Cutting a C₂₄H₁₈ hydrocarbon with four hexagons into fragments: lower bounds in the Hubbard model

The molecule is C₂₄H₁₈, with the SMILES C=Cc1cccc2cc(C=Cc3ccccc3)c3ccccc3c12. Its 24 carbons, numbered in that order, have one π orbital each, and the 27 bonds are 1–2–…–17, 18–19–…–24, 3–24, 7–24, 9–18, 12–17 and 18–23. The Hamiltonian is H = −t Σ hᵢⱼ + U Σ nᵢ↑nᵢ↓, where hᵢⱼ = Σσ (c†ᵢσ cⱼσ + h.c.) hops along a bond. Here t = 1 and U = 12, so energies are in units of t.

We bound E₀, the lowest energy of this finite lattice model with 24 π electrons, using interacting pieces of at most six atoms.

Bounds are rounded outwards (lower ones down, upper ones up). Gaps and percentages come from the printed numbers.

From above, the best determinant found, which breaks spin symmetry with |n↑ − n↓| up to 0.99, gives −4.457 and a matrix-product state of bond dimension 300 gives E₀ ≤ −5.908, with a hopping energy of −11.5. For a lower bound, put xᵢ = nᵢ − 1 and qᵢ = xᵢ²/2. Since Σxᵢ = 0, the on-site terms equal 12Σqᵢ. If H is cut into pieces, E₀ is at least the sum of their lowest eigenvalues, each taken over all electron numbers N and spins S (Anderson's bound).

Start with the bonds. Each term is shared equally among those of the 27 pieces that contain it. Like pieces share a row.

piece | how many | N, S | energy ≥
−h₁₂ + 12q₁ + 6q₂ | 1 | 2, 0 | −0.42443
−h₂₃ + 6q₂ + 4q₃ | 11 | 2, 0 | −0.70157
−h₃,₂₄ + 4(q₃ + q₂₄) | 5 | 2, 0 | −0.82843
−h₄₅ + 6(q₄ + q₅) | 10 | 2, 0 | −0.60556

So E₀ ≥ −0.42443 − 11×0.70157 − 5×0.82843 − 10×0.60556 = −18.33945. The pieces' ground states disagree: ⟨q₂⟩ is 0.022 in {1, 2} but 0.055 in {2, 3} (the symmetry-averaged trial state has 0.018). Moving a little of a term to the piece where it contributes the higher energy raises the sum.

The next table tunes the shares, then adds a free-electron piece that spans the whole graph (its minimum is −Σ|one-electron levels|), and then lets overlapping pieces trade terms Sᵢ·Sⱼ, xᵢxⱼ and longer hops that cancel in the sum. A piece that lies inside a larger one is dropped. A linking piece is a bond that those rings miss, with its neighbours if that makes at most six.

pieces | how many | atoms in each | equal | tuned | free piece | trades | gap/hopping energy | seconds
bonds | 27 | 2 | −18.34 | −18.01 | −17.81 | −17.81 | 103% | 1.8
stars (an atom and its neighbours) | 23 | 3–4 | −9.95 | −7.32 | −7.32 | −7.22 | 11% | 4.8
connected triples | 37 | 3 | −10.98 | −8.62 | −8.62 | −8.58 | 23% | 6.1
hexagons with linking pieces | 8 | 4–6 | −8.21 | −7.17 | −7.17 | −7.10 | 10% | 24
connected sets of four | 59 | 4 | −10.49 | −6.97 | −6.97 | −6.74 | 7.2% | 82
bonds with all their neighbours | 26 | 4–6 | −9.34 | −6.65 | −6.65 | −6.47 | 4.9% | 53

For the bonds with all their neighbours, the three steps remove 78%, 0% and 5% of the equal shares' gap. The connected sets of four end above the hexagons with linking pieces, although the latter have up to six atoms.

Here is a whole certificate on the hexagons with linking pieces, with the shares from the column “tuned” rounded. A piece's slack is its mean in the trial state less its bound.

piece | copies | N, S | energy ≥ | slack
−(h₁₂ + h₂₃) − 0.5h₃₄ − 0.9h₃,₂₄ + 12(q₁ + q₂) + 12.2q₃ + 2.3q₂₄ | 1 | 5, 1/2 | −0.938 | 0.156
−0.5h₃₄ − 0.1h₃,₂₄ − (h₄₅ + h₅₆ + h₆₇) − 0.3h₇,₂₄ − 0.2q₃ + 12(q₄ + q₅ + q₆) + 5.4q₇ + 1.9q₂₄ | 1 | 5, 1/2 or 7, 1/2 | −1.058 | 0.181
−(h₇₈ + h₂₃,₂₄) − 0.7h₇,₂₄ − 0.5(h₈₉ + h₁₈,₂₃) − 0.2h₉,₁₈ + 6.6q₇ + 12q₈ − 0.2q₉ + 3.1q₁₈ + 8q₂₃ + 7.8q₂₄ | 1 | 6, 0 | −1.206 | 0.489
−0.5(h₈₉ + h₁₀,₁₁) − h₉,₁₀ − 0.8h₉,₁₈ + 12.2q₉ + 11.2q₁₀ + 0.2q₁₁ + 2.6q₁₈ | 1 | 5, 1/2 | −0.725 | 0.152
−0.1h₁₀,₁₁ + 0.7q₁₀ + 0.9q₁₁ | 1 | 2, 0 | −0.048 | 0.022
−0.4h₁₀,₁₁ − h₁₁,₁₂ − 0.5(h₁₂,₁₃ + h₁₂,₁₇) + 0.1q₁₀ + 10.9q₁₁ + 12.3q₁₂ + 0.8(q₁₃ + q₁₇) | 1 | 5, 1/2 | −0.535 | 0.081
−0.5(h₁₂,₁₃ + h₁₂,₁₇) − (h₁₃,₁₄ + h₁₄,₁₅ + h₁₅,₁₆ + h₁₆,₁₇) − 0.3q₁₂ + 11.2(q₁₃ + q₁₇) + 12(q₁₄ + q₁₅ + q₁₆) | 1 | 6, 0 | −1.212 | 0.023
−(h₁₈,₁₉ + h₁₉,₂₀ + h₂₀,₂₁ + h₂₁,₂₂ + h₂₂,₂₃) − 0.5h₁₈,₂₃ + 6.3q₁₈ + 12(q₁₉ + q₂₀ + q₂₁ + q₂₂) + 4q₂₃ | 1 | 6, 0 | −1.521 | 0.230

So E₀ ≥ −0.938 − 1.058 − 1.206 − 0.725 − 0.048 − 0.535 − 1.212 − 1.521 = −7.243. The slacks add up to 1.334, which is this certificate's gap up to rounding, and 37% of that lies in the piece on {7, 8, 9, 18, 23, 24}. The best entry in the table of all the cuts gives −6.47 ≤ E₀ ≤ −5.908.